Temple's bound by hand for the lowest S level of charges −1, −2, +6 with masses 4, 1, ∞

Particles 1, 2 and 3 have charges −1, −2, +6 and masses 4, 1, ∞, and move in continuous space. With ħ = 1,
H = p₁²/8 + p₂²/2 − 6/r₁ − 12/r₂ + 2/r₁₂,
where r₁ and r₂ are measured from particle 3.
The S sector has L = 0 and even parity. Its continuum starts at E∞ = −72, the 1s energy of the pair (1, 3). The pair (2, 3) has the same energy. Enclose its lowest level E₁ with a single exponential, relative to the binding energy B = E∞ − E₁.

Bounds are rounded outwards (lower ones down, upper ones up). Gaps and the final percentages come from the printed numbers.

The next level. Removing the positive term 2/r₁₂ lowers the first levels to −144 (1s1s) and −90 (1s2s), so, rounding down, E₂ ≥ −90. With no level in between, (H − E₁)(H + 90) ≥ 0, which is Temple's E₁ ≥ ⟨H⟩ − σ²/(−90 − ⟨H⟩) for a state with ⟨H⟩ < −90 and variance σ².

An uncorrelated function. Take φ = exp(−23.5r₁ − 11.5r₂), with θᵢ the angle at particle i:
Hφ/φ = −135.15625 − 0.125/r₁ − 0.5/r₂ + 2/r₁₂.
Here ⟨1/r₁⟩ = 23.5, ⟨1/r₂⟩ = 11.5 and ⟨1/r₁₂⟩ ≈ 9.42487, so ⟨H⟩ ≈ −135.15625 − 2.93750 − 5.75000 + 18.84974 = −124.99401, which rounds up to −124.994. Also ⟨1/r₁₂²⟩ ≈ 155.185, ⟨1/r₁²⟩ = 1104.5, ⟨1/(r₁r₁₂)⟩ ≈ 241.074, ⟨1/r₂²⟩ = 264.5 and ⟨1/(r₂r₁₂)⟩ ≈ 148.417. The covariances of 1/r₁, 1/r₂ and 1/r₁₂ are
[552.3, 0, 19.59; 0, 132.3, 40.03; 19.59, 40.03, 66.36].
Weighted by the coefficients in Hφ/φ, the diagonal gives 8.63 + 33.08 + 265.44 and the cross terms −89.86, so σ² ≈ 217.3. Subtracting 217.3/34.994 gives −131.21 ≤ E₁ ≤ −124.994.

A correlated function. Take φ = exp(−24r₁ − 12r₂ + 1.2r₁₂):
Hφ/φ = −144.9 + 0.5/r₁₂ + 7.2 cos θ₁ + 14.4 cos θ₂.
Here ⟨1/r₁₂⟩ ≈ 8.8310, ⟨cos θ₁⟩ = 3370/8063 and ⟨cos θ₂⟩ = 6740/8063, so ⟨H⟩ ≈ −144.90000 + 4.41550 + 3.00930 + 12.03721 = −125.43799, which rounds up to −125.4379. The covariances of 1/r₁₂, cos θ₁ and cos θ₂ are
[57.030, −0.43660, −0.87320; −0.43660, 0.27567, −0.036384; −0.87320, −0.036384, 0.081681].
Weighted by the coefficients in Hφ/φ, the diagonal gives 14.258 + 14.291 + 16.937 and the cross terms −23.262, so σ² ≈ 22.224. Subtracting 22.224/35.4379 gives −126.066 ≤ E₁ ≤ −125.4379.

For scale, a separate calculation with 91 Hylleraas terms gives −125.55192 ≤ E₁ ≤ −125.55177, whose upper end gives B ≈ 53.6. These are several choices of exp(−αr₁ − βr₂ + γr₁₂), some tuned on a coarse grid:
choice | α, β, γ | E₁ ≤ | σ² | E₁ ≥ | gap/B
hydrogenic | 24, 12, 0 | −124.444 | 285 | −132.72 | 0.15
tuned for ⟨H⟩ at γ = 0 | 23, 11, 0 | −125.235 | 233 | −131.85 | 0.12
tuned for Temple at γ = 0 | 23.5, 11.5, 0 | −124.994 | 217.3 | −131.21 | 0.12
tuned for ⟨H⟩ | 23.5, 11.5, 0.9 | −125.492 | 44.05 | −126.734 | 0.023
tuned for Temple | 24, 12, 1.2 | −125.4379 | 22.224 | −126.066 | 0.012
exact cusps | 24, 12, 1.6 | −125.366 | 41.2 | −126.531 | 0.022

One more term, ψ = (1 + t f) exp(−24r₁ − 12r₂ + 1.2r₁₂), with t chosen for the lower bound:
f | t | E₁ ≤ | σ² | E₁ ≥ | gap/B
r₁₂² | −0.75 | −125.376 | 21.9 | −125.996 | 0.012
r₁r₂ cos θ₃ | 3.4 | −125.482 | 12.6 | −125.838 | 0.0066
(r₁ − r₂)² | 0.33 | −125.451 | 21.2 | −126.050 | 0.011
r₂² | 1.2 | −125.4539 | 20.22 | −126.025 | 0.011
The table leaves out f = r₁₂, r₁r₂, r₁, r₂ and (r₁₂ − r₂), each of which removes under 3% of the lower bound's error. For f = r₁r₂ cos θ₃, in Lehmann's form, E₁ ≥ −90 + ‖(H + 90)ψ‖²/⟨ψ|H + 90|ψ⟩ ≈ −90 − (1278.07 − 4.83711t + 0.540958t²)/(35.4380 − 0.00298939t − 0.00425449t²), which at t = 3.4 is at least −125.838.

Measured from −125.55177, that function's upper bound is 0.13% of B higher and its lower bound 0.53% lower, against 34% without repulsion.